Kerr modes with pair hopping on a bow tie

The a are boson annihilation operators, with no limit on the numbers n = a†a. Enclose the lowest eigenvalue E₀ of
  (a) H = a₁†a₁ + a₂†a₂ + 2a₃†a₃ + a₄†a₄ + a₅†a₅ + 7a₁†²a₁² + 7a₂†²a₂² + 5a₃†²a₃² + 7a₄†²a₄² + 7a₅†²a₅² − (12a₁² + 12a₂² + 12a₃² + 12a₄² + 12a₅² + a₂†²a₁² + a₃†²a₁² + a₃†²a₂² + a₄†²a₃² + a₅†²a₃² + a₅†²a₄² + h.c.)
  (b) H = −2a₁†a₁ − 2a₂†a₂ − 2a₃†a₃ − 2a₄†a₄ − 2a₅†a₅ + 6a₁†²a₁² + 6a₂†²a₂² + 5a₃†²a₃² + 6a₄†²a₄² + 6a₅†²a₅² − (12a₁² + 12a₂² + 3a₃² + 12a₄² + 12a₅² + a₂†²a₁² + a₃†²a₁² + a₃†²a₂² + a₄†²a₃² + a₅†²a₃² + a₅†²a₄² + h.c.)
  (c) H = −4a₁†a₁ − 4a₂†a₂ − 4a₃†a₃ − 4a₄†a₄ − 4a₅†a₅ + 11a₁†²a₁² + 11a₂†²a₂² + 9a₃†²a₃² + 11a₄†²a₄² + 11a₅†²a₅² − (6a₁² + 6a₂² + 6a₃² + 6a₄² + 6a₅² + a₂†²a₁² + 2a₃†²a₁² + 2a₃†²a₂² + 2a₄†²a₃² + 2a₅†²a₃² + a₅†²a₄² + h.c.)

Bounds are rounded outwards (lower ones down, upper ones up). Percentages come from the rounded numbers as printed.

(a) With |A|² = A†A, put each term that changes the n's into a square:
  |a₁² − a₂²|² = a₁†²a₁² + a₂†²a₂² − (a₂†²a₁² + h.c.)
  (1/6)|3a₁² − 2a₃²|² = (3/2)a₁†²a₁² + (2/3)a₃†²a₃² − (a₃†²a₁² + h.c.)
  (1/6)|3a₂² − 2a₃²|² = (3/2)a₂†²a₂² + (2/3)a₃†²a₃² − (a₃†²a₂² + h.c.)
  (1/2)|a₃² − 2a₄²|² = (1/2)a₃†²a₃² + 2a₄†²a₄² − (a₄†²a₃² + h.c.)
  (1/2)|a₃² − 2a₅²|² = (1/2)a₃†²a₃² + 2a₅†²a₅² − (a₅†²a₃² + h.c.)
  |a₄² − a₅²|² = a₄†²a₄² + a₅†²a₅² − (a₅†²a₄² + h.c.)
  (1/2)|−8 + 3a₁²|² = 32 + (9/2)a₁†²a₁² − (12a₁² + h.c.)
  (1/2)|−8 + 3a₂²|² = 32 + (9/2)a₂†²a₂² − (12a₂² + h.c.)
  (2/3)|−9 + 2a₃²|² = 54 + (8/3)a₃†²a₃² − (12a₃² + h.c.)
  4|−3 + a₄²|² = 36 + 4a₄†²a₄² − (12a₄² + h.c.)
  4|−3 + a₅²|² = 36 + 4a₅†²a₅² − (12a₅² + h.c.)
Since a†²a² = n(n − 1), what is left is −190 and a function of each whole number n:
  n₁ ≥ 0, at n₁ = 0
  n₂ ≥ 0, at n₂ = 0
  2n₃ ≥ 0, at n₃ = 0
  n₄ ≥ 0, at n₄ = 0
  n₅ ≥ 0, at n₅ = 0
The squares are nonnegative, so adding all this gives E₀ ≥ −190.

For an upper bound, take coherent states with α = (1.6, 1.6, 2, 1.6, 1.6), which replace each a and a† by its α. Then ⟨H⟩ = 2.56 + 2.56 + 2·4 + 2.56 + 2.56 + 7·6.5536 + 7·6.5536 + 5·16 + 7·6.5536 + 7·6.5536 − 24·2.56 − 24·2.56 − 24·4 − 24·2.56 − 24·2.56 − 2·6.5536 − 2·10.24 − 2·10.24 − 2·10.24 − 2·10.24 − 2·6.5536 = −168.1536.

Hence −190 ≤ E₀ ≤ −168.1536, a gap of 13% of the trial energy's depth below the vacuum (at 0).

(b) Take
  |a₁² − a₂²|² = a₁†²a₁² + a₂†²a₂² − (a₂†²a₁² + h.c.)
  |a₁² − a₃²|² = a₁†²a₁² + a₃†²a₃² − (a₃†²a₁² + h.c.)
  |a₂² − a₃²|² = a₂†²a₂² + a₃†²a₃² − (a₃†²a₂² + h.c.)
  |a₃² − a₄²|² = a₃†²a₃² + a₄†²a₄² − (a₄†²a₃² + h.c.)
  |a₃² − a₅²|² = a₃†²a₃² + a₅†²a₅² − (a₅†²a₃² + h.c.)
  |a₄² − a₅²|² = a₄†²a₄² + a₅†²a₅² − (a₅†²a₄² + h.c.)
  (2/5)|−10 + 3a₁²|² = 40 + (18/5)a₁†²a₁² − (12a₁² + h.c.)
  (2/5)|−10 + 3a₂²|² = 40 + (18/5)a₂†²a₂² − (12a₂² + h.c.)
  (3/4)|−4 + a₃²|² = 12 + (3/4)a₃†²a₃² − (3a₃² + h.c.)
  (2/5)|−10 + 3a₄²|² = 40 + (18/5)a₄†²a₄² − (12a₄² + h.c.)
  (2/5)|−10 + 3a₅²|² = 40 + (18/5)a₅†²a₅² − (12a₅² + h.c.)
What is left is −172 and
  (2/5)n₁(n₁ − 1) − 2n₁ ≥ −18/5, at n₁ = 3
  (2/5)n₂(n₂ − 1) − 2n₂ ≥ −18/5, at n₂ = 3
  (1/4)n₃(n₃ − 1) − 2n₃ ≥ −5, at n₃ = 4
  (2/5)n₄(n₄ − 1) − 2n₄ ≥ −18/5, at n₄ = 3
  (2/5)n₅(n₅ − 1) − 2n₅ ≥ −18/5, at n₅ = 3
So E₀ ≥ −957/5 = −191.4.

For an upper bound, take coherent states with α = (1.8, 1.8, 1.8, 1.8, 1.8). Then ⟨H⟩ = −2·3.24 − 2·3.24 − 2·3.24 − 2·3.24 − 2·3.24 + 6·10.4976 + 6·10.4976 + 5·10.4976 + 6·10.4976 + 6·10.4976 − 24·3.24 − 24·3.24 − 6·3.24 − 24·3.24 − 24·3.24 − 2·10.4976 − 2·10.4976 − 2·10.4976 − 2·10.4976 − 2·10.4976 − 2·10.4976 = −184.4208.

Hence −191.4 ≤ E₀ ≤ −184.4208, a gap of 3.8% of the trial energy's depth below the vacuum (at 0).

(c) Take
  |a₁² − a₂²|² = a₁†²a₁² + a₂†²a₂² − (a₂†²a₁² + h.c.)
  (1/3)|3a₁² − 2a₃²|² = 3a₁†²a₁² + (4/3)a₃†²a₃² − (2a₃†²a₁² + h.c.)
  (1/3)|3a₂² − 2a₃²|² = 3a₂†²a₂² + (4/3)a₃†²a₃² − (2a₃†²a₂² + h.c.)
  (2/15)|3a₃² − 5a₄²|² = (6/5)a₃†²a₃² + (10/3)a₄†²a₄² − (2a₄†²a₃² + h.c.)
  (2/15)|3a₃² − 5a₅²|² = (6/5)a₃†²a₃² + (10/3)a₅†²a₅² − (2a₅†²a₃² + h.c.)
  |a₄² − a₅²|² = a₄†²a₄² + a₅†²a₅² − (a₅†²a₄² + h.c.)
  (3/10)|−5 + 4a₁²|² = 15/2 + (24/5)a₁†²a₁² − (6a₁² + h.c.)
  (3/10)|−5 + 4a₂²|² = 15/2 + (24/5)a₂†²a₂² − (6a₂² + h.c.)
  3|−2 + a₃²|² = 12 + 3a₃†²a₃² − (6a₃² + h.c.)
  (3/10)|−5 + 4a₄²|² = 15/2 + (24/5)a₄†²a₄² − (6a₄² + h.c.)
  (3/10)|−5 + 4a₅²|² = 15/2 + (24/5)a₅†²a₅² − (6a₅² + h.c.)
What is left is −42 and
  (11/5)n₁(n₁ − 1) − 4n₁ ≥ −4, at n₁ = 1
  (11/5)n₂(n₂ − 1) − 4n₂ ≥ −4, at n₂ = 1
  (14/15)n₃(n₃ − 1) − 4n₃ ≥ −32/5, at n₃ = 3
  (28/15)n₄(n₄ − 1) − 4n₄ ≥ −64/15, at n₄ = 2
  (28/15)n₅(n₅ − 1) − 4n₅ ≥ −64/15, at n₅ = 2
So E₀ ≥ −974/15 ≥ −64.9334.

For an upper bound, take coherent states with α = (1, 1, 1.4, 1, 1). Then ⟨H⟩ = −4 − 4 − 4·1.96 − 4 − 4 + 11 + 11 + 9·3.8416 + 11 + 11 − 12 − 12 − 12·1.96 − 12 − 12 − 2 − 4·1.96 − 4·1.96 − 4·1.96 − 4·1.96 − 2 = −52.1456.

Hence −64.9334 ≤ E₀ ≤ −52.1456, a gap of 25% of the trial energy's depth below the vacuum (at 0).